A moment hierarchy for Mn₁₈ as a tube of 3 stacked hexagons

All 18 sites are Mn²⁺ (s = 5/2). H = Σ J Sᵢ·Sⱼ over 30 bonds (model values, cm⁻¹):
J = 6 on the path 1–2–…–6, the path 7–8–…–12, the path 13–14–…–18, 1–6, 7–12, 13–18
J = 1 on 1–7, 2–8, 3–9, 4–10, 5–11, 6–12, 7–13, 8–14, 9–15, 10–16, 11–17, 12–18
It has 1.0×10¹⁴ states and 24 site symmetries. Enclose its ground-state energy E₀.

Bounds are rounded outwards (lower ones down, upper ones up). Gaps and percentages come from the printed bounds.

Luttinger–Tisza. As a matrix, J + diag(μ) ⪰ 0 for μ = 13 on {1…6,13…18} and 14 on {7…12}. Then H + ½Σ μSᵢ² is a sum of squares, and E₀ ≥ −½Σ μ s(s+1) = −½(12×13×8.75 + 6×14×8.75) ≥ −1050.00. With s² instead, unentangled states have ⟨H⟩ ≥ −750.00.

Or split H into solvable pieces and their symmetry images, and add up the minima. S(A) sums the spins on the sites A:
  S₁·S(2,6,7) ≥ −(5/2)×(15/2 + 1) = −21.25 [12 images]
  2 S₁·S(2,6) ≥ −2×(5/2)×(5 + 1) = −30 [12 images]
  3 S₇·S(8,12) ≥ −3×(5/2)×(5 + 1) = −45; likewise S₈·S(7,9), S₉·S(8,10), S₁₀·S(9,11), S₁₁·S(10,12) and S₁₂·S(7,11)
Pairs in several pieces get their full J: 2×2 + 2×1 = 6 on 1–2; 2×3 = 6 on 7–8 (and pairs equivalent by symmetry). So E₀ ≥ −12×21.25 − 12×30 − 6×45 = −885. Luttinger–Tisza's optimum would make 3 S₇·S(8,12) ≈ −52.5, below its minimum.

From above, couple spins of sizes a and b to c (a ⊗ b → c), step by step. In a coupled state Sᵢ acts as gᵢS(A) (projection theorem), with g = 1 at first. Joining A to B adds the energy K times the product S(A)·S(B), where K = Σ J gᵢgⱼ over the bonds between them:
  Align S(1,3,8) to 15/2: g = 1/3.
  Align S(4,6,11) to 15/2: g = 1/3.
  Align S(5,10) to 5: g = 1/2.
  Align S(9,14,16) to 15/2: g = 1/3.
  Align S(12,13,17) to 15/2: g = 1/3.
  S(1,3,8) with S₂, 15/2 ⊗ 5/2 → 5: product (30 − 63.75 − 8.75)/2 = −21.25, K = 2×6×(1/3) + 1×(1/3) = 13/3, energy −1105/12; g scales by (63.75 − 21.25)/30 = 17/12 and −5/12.
  S(12,13,17) with S₁₈, 15/2 ⊗ 5/2 → 5: product (30 − 63.75 − 8.75)/2 = −21.25, K = 1×(1/3) + 2×6×(1/3) = 13/3, energy −1105/12; g scales by (63.75 − 21.25)/30 = 17/12 and −5/12.
  S(9,14,16) with S₁₅, 15/2 ⊗ 5/2 → 5: product (30 − 63.75 − 8.75)/2 = −21.25, K = 1×(1/3) + 2×6×(1/3) = 13/3, energy −1105/12; g scales by (63.75 − 21.25)/30 = 17/12 and −5/12.
  S(1,2,3,8) with S(12,13,17,18), 5 ⊗ 5 → 10: product (110 − 30 − 30)/2 = 25, K = 0, energy 0; g scales by 1/2 and 1/2.
  S(1,2,3,8,12,13,17,18) with S₇, 10 ⊗ 5/2 → 15/2: product (63.75 − 110 − 8.75)/2 = −27.5, K = 2×1×(17/72) + 2×6×(17/72) = 119/36, energy −6545/72; g scales by (110 − 27.5)/63.75 = 22/17 and −5/17.
  S(4,6,11) with S(9,14,15,16), 15/2 ⊗ 5 → 25/2: product (168.75 − 63.75 − 30)/2 = 37.5, K = 0, energy 0; g scales by (63.75 + 37.5)/168.75 = 3/5 and 2/5.
  S(1,2,3,7,8,12,13,17,18) with S(5,10), 15/2 ⊗ 5 → 25/2: product (168.75 − 63.75 − 30)/2 = 37.5, K = 0, energy 0; g scales by (63.75 + 37.5)/168.75 = 3/5 and 2/5.
  S(1,2,3,5,7,8,10,12,13,17,18) with S(4,6,9,11,14,15,16), 25/2 ⊗ 25/2 → 0: product (0 − 168.75 − 168.75)/2 = −168.75, K = 1681/675, energy −420.25.
So E₀ ≤ −3×1105/12 − 6545/72 − 420.25 = −56693/72, with S = 0.

Matrix-product states of spin 0 keeping 10, 30, 100 and 300 multiplets (42 s) certify E₀ ≤ −840.41, −841.97, −842.01 and −842.01. From below, minimize ⟨H⟩ over moments that obey ⟨O†O⟩ ≥ 0 for O in a growing span of operators, and two commutator conditions that any ground state meets. Quadratics are Sᵢ·Sⱼ, Sᵢ×Sⱼ and the symmetric traceless tensors SᵢᵃSⱼᵇ (also with i = j). Gaps are relative to the best trial energy, −842.01:
  the identity and the 18 spins, which is Luttinger–Tisza with the best μ (14 moments, <0.1 s): E₀ ≥ −1050.00, gap 25%
  + quadratics on the 30 bonds (128 moments, 0.1 s): E₀ ≥ −847.43, gap 0.64%
  + quadratics on 78 pairs within distance 2 (412 moments, 0.4 s): E₀ ≥ −845.32, gap 0.39%
  + quadratics on all 153 pairs (608 moments, 1 s): E₀ ≥ −844.06, gap 0.24%
  + ⟨[H, Sᵢ·Sⱼ×Sₖ]⟩ = 0 (608 moments, 1 s): E₀ ≥ −844.01, gap 0.24%
  + ⟨[O†, [H, O]]⟩ ≥ 0 (608 moments, 4 s): E₀ ≥ −843.57, gap 0.19%
  + Sᵢ(Sⱼ·Sₖ) and Sᵢ·Sⱼ×Sₖ on connected sites (2361 moments, 14 s): E₀ ≥ −842.27, gap 0.031%
So −46.793 ≤ E₀/18 ≤ −46.778. Entanglement gains at least −750 + 842.01 = 92.01 cm⁻¹, and the enclosure's width, 0.26, is 0.28% of that.

The quadratics gain 205.94 in reaching −844.06. That bound falls to −857.72 (7% of the gain lost) without Sᵢ·Sⱼ, falls to −980.01 (66% of the gain lost) without Sᵢ×Sⱼ and barely changes without the tensors.

Uncertified mean ⟨Sᵢ·Sⱼ⟩ in the last relaxation (trial state in brackets), for 102 of the 153 pairs:
  distance 1: −7.21 (−7.21) on 12 pairs like 1–2, −5.50 (−5.50) on 12 pairs like 1–7, −7.14 (−7.14) on 6 pairs like 7–8
  distance 2: 5.92 (5.92) on 12 pairs like 1–3, 5.31 (5.31) on 24 pairs like 1–8, 4.67 (4.69) on 6 pairs like 1–13, 5.95 (5.95) on 6 pairs like 7–9
  distance 3: −5.85 (−5.86) on 6 pairs like 1–4
  distance 4: 5.21 (5.21) on 12 pairs like 1–10
  distance 5: −4.67 (−4.69) on 6 pairs like 1–16
The pieces' gap of 5.1% arises as the trial state's unrounded correlations give S₁·S(2,6,7) ≈ −19.9 against −21.25, 2 S₁·S(2,6) ≈ −28.8 against −30 and 3 S₇·S(8,12) ≈ −42.8 against −45.

With ⟨H⟩ at most the trial energy, quadratics and commutators certify that in any ground state ⟨Sᵢ·Sⱼ⟩, averaged over the 12 pairs like 1–7, is in [−5.64, −5.22], out of [−8.75, 6.25]. Likewise S(S+1) ≤ 2.2, so the total spin is at most 1. As no loop is frustrated, Lieb–Mattis does better, and gives exactly 0.